Density-matrix bounds for GeF₂ as F1–Ge–F2 bends, (8e, 7o)

The model geometry is C2v, with these bond lengths in Å: each Ge–F 1.75. Angle: F1–Ge–F2 97°. From there the angle F1–Ge–F2 is set to θ = 75°, 90°, 105°, 120°, 135°, 150°, 165° and 180°. At each point H is the Coulomb Hamiltonian of 8 electrons in the 7 natural orbitals of a ¹A₁ CASSCF/cc-pVDZ solution, with 21 inner orbitals (11 a₁, 1 a₂, 3 b₁, 6 b₂) kept full. This finite model is defined by its integrals in double precision, and its lower bounds say nothing about the continuum.

Orbitals at 90° (C2v labels; main atomic weights; outer means beyond the valence shells):
1 (b₁): π(Ge–F); F 2p 90%, Ge 4p 9%
2 (a₂): nonbonding π; F 2p 100%
3 (a₁): σ(Ge–F); F 2p 75%, Ge 4p 19%
4 (b₂): σ(Ge–F); F 2p 83%, Ge 4p 11%
5 (a₁): σ*(Ge–F); Ge 4p 42%, F 2p 12%, non-valence 29%
6 (b₁): partly outer F p
7 (b₂): partly outer

E(θ) is H's lowest singlet eigenvalue, in millihartree (mEh) from −2274.285 hartree. The correlation energy will mean its depth below the restricted Hartree–Fock solution of H that is reached from Φ, the closed-shell determinant of these orbitals with most weight in that state. How do the lower bounds hold up along this path, and do MP2 or coupled cluster fall below them?

Energy bounds are rounded outwards (lower ones down, upper ones up), and MP2, CCSD and CCSD(T) energies towards E. The bounds' gaps, and the percentages that follow, come from the printed numbers.

⟨H⟩ is linear in the one- and two-electron density matrices (the moments), so its minimum under conditions that every state obeys is a lower bound, here certified in interval arithmetic. The minimizing moments are called the optimum. With annihilators a, occupations n = a†a and their total N, ⟨B†B⟩ ≥ 0 for any linear combination B of monomials aa (D), a†a† (Q) or a†a (G). For aaa (T1) or a†aa (T2), the three-electron terms cancel in ⟨B†B + BB†⟩ ≥ 0. The moments are spin-invariant, and obey the sum rules ⟨X(N − 8)⟩ = ⟨XS_z⟩ = 0 for X = 1 or a†a.

Full CI gives the trial state Ψ (¹A₁), which is numerically exact, so the gaps below are the lower bounds' own slack.
θ | natural occupations | weight of Φ | correlation energy | E ≤
75° | 1.99 1.99 1.98 1.98 0.02 0.02 0.02 | 0.97 | 77.4 | −54.124
90° | 1.99 1.99 1.98 1.98 0.02 0.02 0.02 | 0.97 | 74.8 | −75.314
105° | 1.99 1.99 1.98 1.98 0.02 0.02 0.02 | 0.97 | 73.8 | −73.499
120° | 1.99 1.99 1.98 1.98 0.03 0.02 0.02 | 0.97 | 73.9 | −59.024
135° | 1.99 1.99 1.98 1.98 0.03 0.02 0.02 | 0.97 | 74.0 | −36.473
150° | 1.99 1.99 1.98 1.98 0.02 0.02 0.02 | 0.97 | 73.1 | −10.276
165° | 1.99 1.99 1.98 1.98 0.02 0.02 0.02 | 0.97 | 70.5 | 12.948
180° | 1.99 1.99 1.98 1.98 0.02 0.02 0.02 | 0.97 | 66.3 | 24.754

Lower bounds, with each gap as a share of the correlation energy:
θ | DQ | DQG | DQG+T1 | DQG+T1+T2
75° | −226.3 (222%) | −56.84 (3.5%) | −55.109 (1.3%) | −54.225 (0.13%)
90° | −238.7 (218%) | −78.03 (3.6%) | −76.331 (1.4%) | −75.402 (0.12%)
105° | −233.7 (217%) | −76.39 (3.9%) | −74.611 (1.5%) | −73.582 (0.11%)
120° | −218.4 (216%) | −62.09 (4.1%) | −60.213 (1.6%) | −59.106 (0.11%)
135° | −195.4 (215%) | −39.57 (4.2%) | −37.679 (1.6%) | −36.553 (0.11%)
150° | −167.6 (215%) | −13.20 (4.0%) | −11.403 (1.5%) | −10.355 (0.11%)
165° | −139.6 (216%) | 10.38 (3.6%) | 12.023 (1.3%) | 12.871 (0.11%)
180° | −119.7 (218%) | 22.46 (3.5%) | 24.030 (1.1%) | 24.684 (0.11%)
mean seconds | 0.03 | 0.05 | 0.1 | 0.5

Next is the DQG optimum, uncertified. An eigenvalue is the least value of a condition's mean square over B with coefficients of norm 1 (– if above −10⁻⁵).
θ | DQG gap | largest difference from Ψ's occupations | T1 eigenvalue | T2 eigenvalue | gap closed by T1
75° | 2.716 | 0.0018 | −0.0012 | −0.0023 | 64%
90° | 2.716 | 0.0031 | −0.0013 | −0.0024 | 63%
105° | 2.891 | 0.0043 | −0.0014 | −0.0027 | 62%
120° | 3.066 | 0.0051 | −0.0016 | −0.0030 | 61%
135° | 3.097 | 0.0055 | −0.0017 | −0.0031 | 61%
150° | 2.924 | 0.0050 | −0.0017 | −0.0028 | 61%
165° | 2.568 | 0.0033 | −0.0015 | −0.0023 | 64%
180° | 2.294 | 0.0015 | −0.0028 | −0.0033 | 68%

At 90°, Ψ has the leading weights |2222000⟩ 0.970, |2211101⟩ 0.0066, |2121110⟩ 0.0042 (digits are occupations of that point's natural orbitals, in order). The DQG optimum violates T2, for example on orbitals 1 [π(Ge–F)], 2 [nonbonding π], 4 [σ(Ge–F)], 5 [σ*(Ge–F)], 6 [partly outer F p] and 7 [partly outer]. Take B₁ = a†₆↑a₇↑a₅↑, B₂ = a†₂↑a₇↑a₄↑ and B₃ = a†₁↑a₅↑a₄↑ (braces are anticommutators).
rounded mean of | Ψ | DQG
{B₁†, B₁} = n₅↑(1−n₆↑)n₇↑ + (1−n₅↑)n₆↑(1−n₇↑) = n₆↑ − n₅↑n₆↑ + n₅↑n₇↑ − n₆↑n₇↑ | 0.00716 | 0.00599
{B₂†, B₂} = (1−n₂↑)n₄↑n₇↑ + n₂↑(1−n₄↑)(1−n₇↑) | 0.00600 | 0.00558
{B₃†, B₃} = (1−n₁↑)n₄↑n₅↑ + n₁↑(1−n₄↑)(1−n₅↑) | 0.00483 | 0.00551
{B₁†, B₂} = [n₇↑ + (1−n₇↑)]a†₂↑a†₅↑a₆↑a₄↑ = a†₂↑a†₅↑a₆↑a₄↑ | −0.00439 | −0.00478
{B₁†, B₃} = −[n₅↑ + (1−n₅↑)]a†₁↑a†₇↑a₆↑a₄↑ = −a†₁↑a†₇↑a₆↑a₄↑ | −0.00340 | −0.00363
{B₂†, B₃} = −[n₄↑ + (1−n₄↑)]a†₁↑a†₇↑a₅↑a₂↑ = −a†₁↑a†₇↑a₅↑a₂↑ | −0.00069 | −0.00080
For B = B₁ + B₂ + B₃, the last column gives ⟨B†B + BB†⟩ = 0.00599 + 0.00558 + 0.00551 − 2×0.00478 − 2×0.00363 − 2×0.00080 = −0.00134, against 0.00103 in Ψ. Alone, this 3×3 block gives E ≥ −77.98, closing 1.8% of the gap.

That optimum also violates T1, for example on orbitals 4 [σ(Ge–F)], 5 [σ*(Ge–F)] and 7 [partly outer]. For B = a₇↑a₅↑a₄↑, {B†, B} = n₄↑n₅↑n₇↑ + (1−n₄↑)(1−n₅↑)(1−n₇↑) = 1 − n₄↑ − n₅↑ − n₇↑ + n₄↑n₅↑ + n₄↑n₇↑ + n₅↑n₇↑ has the mean 0.0001 in Ψ, but −0.0006 in that optimum. Alone, this inequality gives E ≥ −78.01, closing 0.7% of the gap.

At 135°, where the DQG gap is largest in mEh, Ψ has the leading weights |2222000⟩ 0.969, |2211101⟩ 0.0070, |2112110⟩ 0.0041. The DQG optimum violates T2, for example on orbitals 3 [σ(Ge–F)], 4 [mixed], 5 [σ*(Ge–F)] and 6, 7 [partly outer F p]. Take B₁ = a†₆↑a₅↑a₃↑ and B₂ = a†₆↑a₇↑a₄↑.
rounded mean of | Ψ | DQG
{B₁†, B₁} = n₃↑n₅↑(1−n₆↑) + (1−n₃↑)(1−n₅↑)n₆↑ = n₆↑ + n₃↑n₅↑ − n₃↑n₆↑ − n₅↑n₆↑ | 0.0062 | 0.0090
{B₂†, B₂} = n₄↑(1−n₆↑)n₇↑ + (1−n₄↑)n₆↑(1−n₇↑) | 0.0048 | 0.0019
{B₁†, B₂} = [(1−n₆↑) + n₆↑]a†₃↑a†₅↑a₇↑a₄↑ = a†₃↑a†₅↑a₇↑a₄↑ | 0.0052 | 0.0054
In the last column the cross term's size exceeds the Cauchy–Schwarz limit √(0.0090×0.0019) = 0.0041. For B = B₁ − 2B₂, ⟨B†B + BB†⟩ = 0.0090 + 4×0.0019 − 4×0.0054 = −0.0050, against 0.0046 in Ψ. Alone, this 2×2 block gives E ≥ −39.39, closing 5.8% of the gap.

That optimum also violates T1, for example on orbitals 3 [σ(Ge–F)], 4 [mixed] and 7 [partly outer F p]. For B = a₇↑a₄↑a₃↑, {B†, B} = n₃↑n₄↑n₇↑ + (1−n₃↑)(1−n₄↑)(1−n₇↑) = 1 − n₃↑ − n₄↑ − n₇↑ + n₃↑n₄↑ + n₃↑n₇↑ + n₄↑n₇↑ has the mean 0.0002 in Ψ, but −0.0008 in that optimum. Alone, this inequality gives E ≥ −39.52, closing 1.6% of the gap.

At 180°, Ψ has the leading weights |2222000⟩ 0.975, |2211101⟩ 0.0052, |2121110⟩ 0.0035. The DQG optimum violates T1, for example on orbitals 3 [σ(Ge–F)], 4 [nonbonding] and 5, 7 [partly outer F p]. Take B₁ = a₇↑a₄↓a₄↑ and B₂ = a₅↑a₄↑a₃↓.
rounded mean of | Ψ | DQG
{B₁†, B₁} = n₄↑n₄↓n₇↑ + (1−n₄↑)(1−n₄↓)(1−n₇↑) = 1 − n₄↑ − n₄↓ − n₇↑ + n₄↑n₄↓ + n₄↑n₇↑ + n₄↓n₇↑ | 0.0043 | 0.0030
{B₂†, B₂} = n₃↓n₄↑n₅↑ + (1−n₃↓)(1−n₄↑)(1−n₅↑) | 0.0038 | 0.0011
{B₁†, B₂} = −[n₄↑ + (1−n₄↑)]a†₄↓a†₇↑a₅↑a₃↓ = −a†₄↓a†₇↑a₅↑a₃↓ | −0.0027 | −0.0029
In the last column the cross term's size exceeds the Cauchy–Schwarz limit √(0.0030×0.0011) = 0.0018. For B = B₁ + B₂, ⟨B†B + BB†⟩ = 0.0030 + 0.0011 − 2×0.0029 = −0.0017, against 0.0027 in Ψ. Alone, this 2×2 block gains next to nothing.

MP2, CCSD (iterated from the CISD amplitudes) and CCSD(T) are floating-point values for the same H, on the restricted Hartree–Fock solution that Φ relaxes to.
θ | HOMO–LUMO gap (hartree) | MP2 | CCSD | CCSD(T)
75° | 1.22 | −42.2 | −52.79 | −53.966
90° | 1.24 | −63.8 | −74.08 | −75.175
105° | 1.25 | −62.1 | −72.29 | −73.367
120° | 1.25 | −47.7 | −57.79 | −58.893
135° | 1.23 | −25.4 | −35.19 | −36.342
150° | 1.22 | 0.3 | −8.96 | −10.151
165° | 1.22 | 22.6 | 14.20 | 13.060
180° | 1.24 | 33.5 | 25.82 | 24.847
All the values shown lie above the upper bounds, and so above E.

One point's lower bound and another's upper bound enclose E(180°) − E(90°), which the trial energies put at 100.068.
conditions | at least | at most | width over that
DQG | 22.46 − (−75.314) = 97.774 | 24.754 − (−78.03) = 102.784 | 5.0%
DQG+T1 | 24.030 − (−75.314) = 99.344 | 24.754 − (−76.331) = 101.085 | 1.7%
DQG+T1+T2 | 24.684 − (−75.314) = 99.998 | 24.754 − (−75.402) = 100.156 | 0.16%
DQG+T1 proves that 90° is the lowest of these points in this orbital space, whereas DQG cannot rule out 105°.